Li₃H⁹⁺ as a kite: a lower bound from the local energy of a combination of Slater functions

An electron moves around these fixed nuclei, with positions (x, y, z) in bohr:
  1: charge 1 at (0.691, 0, 0)
  2: charge 3 at (−0.209, 0, 0)
  3: charge 3 at (0.091, 0.3, 0)
  4: charge 3 at (0.091, −0.3, 0)
E is the ground-state energy. In atomic units, without the constant repulsion between the nuclei, H = −∇²/2 + V, where V is the sum over the nuclei of −(charge)/(distance from the nucleus). Write Δ for ∇².
A variational calculation with many Gaussians gives E ≈ −20.271 (computed). The task is to prove a lower bound without a basis set.

Terms that are alike share a coefficient, and are written as sums:
  Σ is over all the nuclei
  Σ_A is over nucleus 1
  Σ_B is over nucleus 2
  Σ_C is over nuclei 3 and 4
  Σ_K is over the pairs (2, 3) and (2, 4), 0.42 apart
  Σ_L is over the pair (3, 4), 0.60 apart
  Σ_M is over the pairs (1, 3) and (1, 4), 0.67 apart
  Σ_N is over the pair (1, 2), 0.90 apart
  Σ_T is over the triple (2, 3, 4)
Inside a sum, a, b and d are the electron's distances from the first, second and third nucleus. So |∇a| = 1 and Δa = 2/a, and c = ∇a·∇b is the cosine of the angle between the directions to the two nuclei. Also r² = x² + y² + z².

For a positive function P, which may have cusps but no kink across a surface, the local energy of φ = P is
  W = Hφ/φ = V − ΔP/(2P).
For any state ψ, integration by parts gives ⟨ψ|H − W|ψ⟩ = ∫|∇ψ − ψ∇φ/φ|²/2 ≥ 0, so E ≥ inf W (Barta's inequality). If P is a linear combination of fixed functions, W ≥ a given bound is one linear constraint on the coefficients for each point, so the best bound comes from linear programs, and needs no integrals. Only a few constraints are active. Adding a multiple of f to P changes W at the rate ((V − W)f − Δf/2)/P. The sum of these rates, weighted by the active constraints' Lagrange multipliers, is the rate at which the best bound starts to change, so it gives the coefficient's sign. The exception is an f that outgrows P far away, as a negative coefficient would then make P negative. Limits are for ε → 0⁺. Where W diverges, the constraint is that its leading coefficient is not negative, and the rates are those of that coefficient. The rates use the printed coefficients. Multipliers and optimized values are only computed. The multipliers add up to 1, apart from those where W diverges, and negligible ones are left out. “Proved” means that P > 0 and W ≥ the bound were verified for all configurations by interval arithmetic on boxes, with 1/r as a coordinate far away, and with each pole bounded through its coefficient. Proved bounds are rounded down, and the gaps and their percentages come from the bounds and E as printed.

Far away, W tends to −k²/2 if P falls off as exp(−kr), so the bound can only approach E if k ≤ √(−2E) ≈ 6.37. Start with equal orbitals on all the nuclei, P = Σ(exp(−5.4a)). At a nucleus, W has a pole with coefficient 5.4/P minus the charge. For one nucleus of each kind:
  nucleus 1: P ≈ 1.061, coefficient 4.090
  nucleus 2: P ≈ 1.210, coefficient 1.463
  nucleus 3: P ≈ 1.167, coefficient 1.627
No pole is negative, and E ≥ −29.1 is proved, which leaves a gap of 8.8 to the computed E. W is lowest at (0.04, 0, 0), 0.25 from nucleus 2, which is constraint (1).

Each new term comes from a scan of simple ones, with exponents and constants sized from the variational calculation. Every candidate in turn is added, with all the coefficients roughly optimized, and is set aside if that fails or makes them very large. One of the rest is picked by how close its bound comes to the computed E, with a penalty for a long formula. The other candidates shown are sampled afterwards, favouring those that gain, but leaving out any that beat it or nearly tie. Pairs of the candidates shown are tried too, though some may be skipped. A pair is kept only if it looks clearly better than those tried that include the term picked and have no tiny coefficient. The search also tries dropping a term that it added earlier. These tries are reported only when they are adopted.

Round 1. About 140 candidates are tried for a term βf, including these:
  f = Σ_K(ab exp(−5a − 5b)), Δf = Σ_K((2a/b + 2b/a − 10a(2 + c) − 10b(2 + c) + 2c + 50ab(1 + c)) exp(−5a − 5b)).
  f = Σ_B(exp(−5.4a)/(0.3 + a)), Δf = Σ_B((−10.8/(a(0.3 + a)) + 29.16/(0.3 + a) − 2/(a(0.3 + a)²) + 10.8/(0.3 + a)² + 2/(0.3 + a)³) exp(−5.4a)).
  f = Σ_L((a − b) exp(−5.4a) + (b − a) exp(−5.4b)), Δf = Σ_L((2/a − 10.8(a − b)/a − 2/b + 10.8(c − 1) + 29.16(a − b)) exp(−5.4a) + (−2/a + 2/b − 10.8(b − a)/b + 10.8(c − 1) + 29.16(b − a)) exp(−5.4b)).
  f = Σ_T(exp(−1.8a − 1.8b − 1.8d)).
  f = Σ_N((b − a) exp(−5.4b)), Δf = Σ_N((−2/a + 2/b − 10.8(b − a)/b + 10.8(c − 1) + 29.16(b − a)) exp(−5.4b)).
  f = Σ_B(a exp(−5.4a)), Δf = Σ_B((2/a − 21.6 + 29.16a) exp(−5.4a)). It outgrows P far away, so β ≥ 0.
  f = Σ_N(ab exp(−2.7a − 2.7b)), Δf = Σ_N((2a/b + 2b/a − 5.4a(2 + c) − 5.4b(2 + c) + 2c + 14.58ab(1 + c)) exp(−2.7a − 2.7b)). It outgrows P far away, so β ≥ 0.
With all the coefficients optimized again:
  f | rate at (1) | best β | bound
  Σ_K(ab exp(−5a − 5b)) | 0.24 | 16 | −26.1
  Σ_B(exp(−5.4a)/(0.3 + a)) | −2.1 | −0.093 | −28.8
  Σ_L((a − b) exp(−5.4a) + (b − a) exp(−5.4b)) | 6.0 | 0.77 | −24.8
  Σ_T(exp(−1.8a − 1.8b − 1.8d)) | 4.4 | 6.6 | −21.8
  Σ_N((b − a) exp(−5.4b)) | 2.8 | 0.56 | −27.3
  Σ_B(a exp(−5.4a)) | 0.80 | 1.8 | −27.8
  Σ_N(ab exp(−2.7a − 2.7b)) | −0.034 | no gain (meaning under about 1% of what is left to gain)
Keep Σ_T(exp(−1.8a − 1.8b − 1.8d)), so that P = Σ(exp(−5.4a)) + β Σ_T(exp(−1.8a − 1.8b − 1.8d)).
With β = 6.6, E ≥ −21.76 is proved, which leaves a gap of 1.5.
At the optimum, the active constraints are:
  (1) (0.33, 0.17, 0), 0.27 from nucleus 3: multiplier 0.94
  (2) (−0.22, 0.05, 0), 0.051 from nucleus 2: multiplier 0.06

Round 2. About 140 candidates are tried for a term γf, including these:
  f = Σ_N((a − b) exp(−5.4a)), Δf = Σ_N((2/a − 10.8(a − b)/a − 2/b + 10.8(c − 1) + 29.16(a − b)) exp(−5.4a)).
  f = y² exp(−5.4√(0.3 + r²))/(0.3 + r²), Δf = (2/(0.3 + r²) − 37.8y²/((0.3 + r²)√(0.3 + r²)) − 14y²/(0.3 + r²)² + 29.16r²y²/(0.3 + r²)² + 27r²y²/((0.3 + r²)²√(0.3 + r²)) + 8r²y²/(0.3 + r²)³) exp(−5.4√(0.3 + r²)).
  f = Σ_L((a + b) exp(−2.7a − 2.7b)), Δf = Σ_L((2/a − 5.4(a + b)/a + 2/b − 5.4(a + b)/b − 10.8(1 + c) + 14.58(1 + c)(a + b)) exp(−2.7a − 2.7b)). It outgrows P far away, so γ ≥ 0.
  f = Σ_M((a − b)² exp(−2.7a − 2.7b)), Δf = Σ_M((4(a − b)/a − 5.4(a − b)²/a − 4(a − b)/b − 5.4(a − b)²/b + 4(1 − c) + 14.58(1 + c)(a − b)²) exp(−2.7a − 2.7b)).
With all the coefficients optimized again:
  f | rates at (1), (2) | weighted sum | best γ | bound
  Σ_N((a − b) exp(−5.4a)) | 1.1, −0.097 | 1.0 | 0.39 | −21.43
  y² exp(−5.4√(0.3 + r²))/(0.3 + r²) | −0.012, −0.053 | −0.014 | no gain
  Σ_L((a + b) exp(−2.7a − 2.7b)) | 0.43, −1.7 | 0.30 | 0.44 | −21.67
  Σ_M((a − b)² exp(−2.7a − 2.7b)) | −0.71, −0.29 | −0.68 | −0.95 | −21.34
Keep Σ_M((a − b)² exp(−2.7a − 2.7b)), so that P = Σ(exp(−5.4a)) + β Σ_T(exp(−1.8a − 1.8b − 1.8d)) + γ Σ_M((a − b)² exp(−2.7a − 2.7b)).
With γ = −0.9 and β = 6.2, E ≥ −21.35 is proved, which leaves a gap of 1.1.
At the optimum, the active constraints are:
  (1) (−0.11, 0.3, 0), 0.20 from nucleus 3: multiplier 0.68
  (2) (−0.22, 0.12, 0), 0.12 from nucleus 2: multiplier 0.32

Round 3. About 140 candidates are tried for a term δf, including these:
  f = Σ_M((b² − a²) exp(−15b)), Δf = Σ_M((30a²/b − 90b − 225a² + 60ac + 225b²) exp(−15b)).
  f = exp(−5.4√(0.1 + r²)), Δf = (29.16r²/(0.1 + r²) + 5.4r²/((0.1 + r²)√(0.1 + r²)) − 16.2/√(0.1 + r²)) exp(−5.4√(0.1 + r²)).
  f = Σ_C(exp(−5.4a)/(0.3 + a)), Δf = Σ_C((−10.8/(a(0.3 + a)) + 29.16/(0.3 + a) − 2/(a(0.3 + a)²) + 10.8/(0.3 + a)² + 2/(0.3 + a)³) exp(−5.4a)).
  f = Σ_N(exp(−2.7a − 2.7b)), Δf = Σ_N((−5.4/a − 5.4/b + 14.58(1 + c)) exp(−2.7a − 2.7b)).
  f = Σ_K(ab exp(−2.7a − 2.7b)), Δf = Σ_K((2a/b + 2b/a − 5.4a(2 + c) − 5.4b(2 + c) + 2c + 14.58ab(1 + c)) exp(−2.7a − 2.7b)). It outgrows P far away, so δ ≥ 0.
  f = Σ_T((a + b + d) exp(−1.8a − 1.8b − 1.8d)). It outgrows P far away, so δ ≥ 0.
With all the coefficients optimized again:
  f | rates at (1), (2) | weighted sum | best δ | bound
  Σ_M((b² − a²) exp(−15b)) | 0.54, 0.15 | 0.42 | 0.10 | −21.30
  exp(−5.4√(0.1 + r²)) | −0.092, −0.45 | −0.21 | −2.3 | −21.09
  Σ_C(exp(−5.4a)/(0.3 + a)) | −1.3, −4.3 | −2.3 | no gain
  Σ_N(exp(−2.7a − 2.7b)) | −0.16, −0.080 | −0.13 | −2.0 | −21.16
  Σ_K(ab exp(−2.7a − 2.7b)) | −0.11, −0.54 | −0.25 | no gain
  Σ_T((a + b + d) exp(−1.8a − 1.8b − 1.8d)) | −0.022, −0.72 | −0.25 | no gain
Keep exp(−5.4√(0.1 + r²)), so that P = Σ(exp(−5.4a)) + β Σ_T(exp(−1.8a − 1.8b − 1.8d)) + γ Σ_M((a − b)² exp(−2.7a − 2.7b)) + δ exp(−5.4√(0.1 + r²)).
With δ = −2.3, γ = −1.5 and β = 8.6, E ≥ −21.11 is proved, which leaves a gap of 0.84.
At the optimum, the active constraints are:
  (1) (0.24, 0.3, 0.1), 0.18 from nucleus 3: multiplier 0.49
  (2) (−0.18, 0.3, 0), 0.27 from nucleus 3: multiplier 0.34
  (3) (0.18, 0, 0.16), 0.35 from nuclei 3 and 4: multiplier 0.17

Round 4. So far k = 5.4. Try other values in P = Σ(exp(−ka)) + β Σ_T(exp(−ka/3 − kb/3 − kd/3)) + γ Σ_M((a − b)² exp(−0.5ka − 0.5kb)) + δ exp(−k√(0.1 + r²)), with k/3 rounded up to two digits, optimizing the coefficients for each:
  k = 4.5: −25.04
  k = 5: −21.56
  k = 5.4: −21.09
  k = 5.5: −21.37
  k = 5.9: −22.00
  k = 6.3: −22.81
So k stays at 5.4.

Round 5. About 140 candidates are tried for a term ηf, including these:
  f = Σ_A(exp(−5.4a)), Δf = Σ_A((29.16 − 10.8/a) exp(−5.4a)).
  f = x exp(−10√(0.1 + r²)), Δf = (100r²x/(0.1 + r²) + 10r²x/((0.1 + r²)√(0.1 + r²)) − 50x/√(0.1 + r²)) exp(−10√(0.1 + r²)).
  f = Σ_K((a − b) exp(−5.4a)), Δf = Σ_K((2/a − 10.8(a − b)/a − 2/b + 10.8(c − 1) + 29.16(a − b)) exp(−5.4a)).
  f = Σ_M(exp(−4.32a − 1.08b)), Δf = Σ_M((−8.64/a − 2.16/b + 1.1664(17 + 8c)) exp(−4.32a − 1.08b)).
  f = Σ_K((a − b)² exp(−2.7a − 2.7b)), Δf = Σ_K((4(a − b)/a − 5.4(a − b)²/a − 4(a − b)/b − 5.4(a − b)²/b + 4(1 − c) + 14.58(1 + c)(a − b)²) exp(−2.7a − 2.7b)).
  f = Σ_C(exp(−5.4a)), Δf = Σ_C((29.16 − 10.8/a) exp(−5.4a)).
With all the coefficients optimized again:
  f | rates at (1), (2), (3) | weighted sum | best η | bound
  Σ_A(exp(−5.4a)) | −0.59, −0.083, −0.40 | −0.39 | −0.59 | −20.96
  x exp(−10√(0.1 + r²)) | 0.0068, −0.019, 0.090 | 0.012 | no gain
  Σ_K((a − b) exp(−5.4a)) | 0.12, 0.98, 0.50 | 0.48 | 0.058 | −21.06
  Σ_M(exp(−4.32a − 1.08b)) | −0.49, −0.23, −0.33 | −0.37 | −0.32 | −20.98
  Σ_K((a − b)² exp(−2.7a − 2.7b)) | 0.27, −0.37, −0.21 | −0.029 | no gain
  Σ_C(exp(−5.4a)) | 2.3, −0.33, −0.95 | 0.85 | 0.042 | −21.06
Keep Σ_A(exp(−5.4a)), so that P = Σ(exp(−5.4a)) + β Σ_T(exp(−1.8a − 1.8b − 1.8d)) + γ Σ_M((a − b)² exp(−2.7a − 2.7b)) + δ exp(−5.4√(0.1 + r²)) + η Σ_A(exp(−5.4a)).
With η = −0.6, δ = −3, γ = −1.8 and β = 9.7, E ≥ −20.98 is proved, which leaves a gap of 0.71.

In all, P = Σ(exp(−5.4a)) + 9.7 Σ_T(exp(−1.8a − 1.8b − 1.8d)) − 1.8 Σ_M((a − b)² exp(−2.7a − 2.7b)) − 3 exp(−5.4√(0.1 + r²)) − 0.6 Σ_A(exp(−5.4a))
gives E ≥ −20.98. The gap is 3.5% of the binding energy, −E.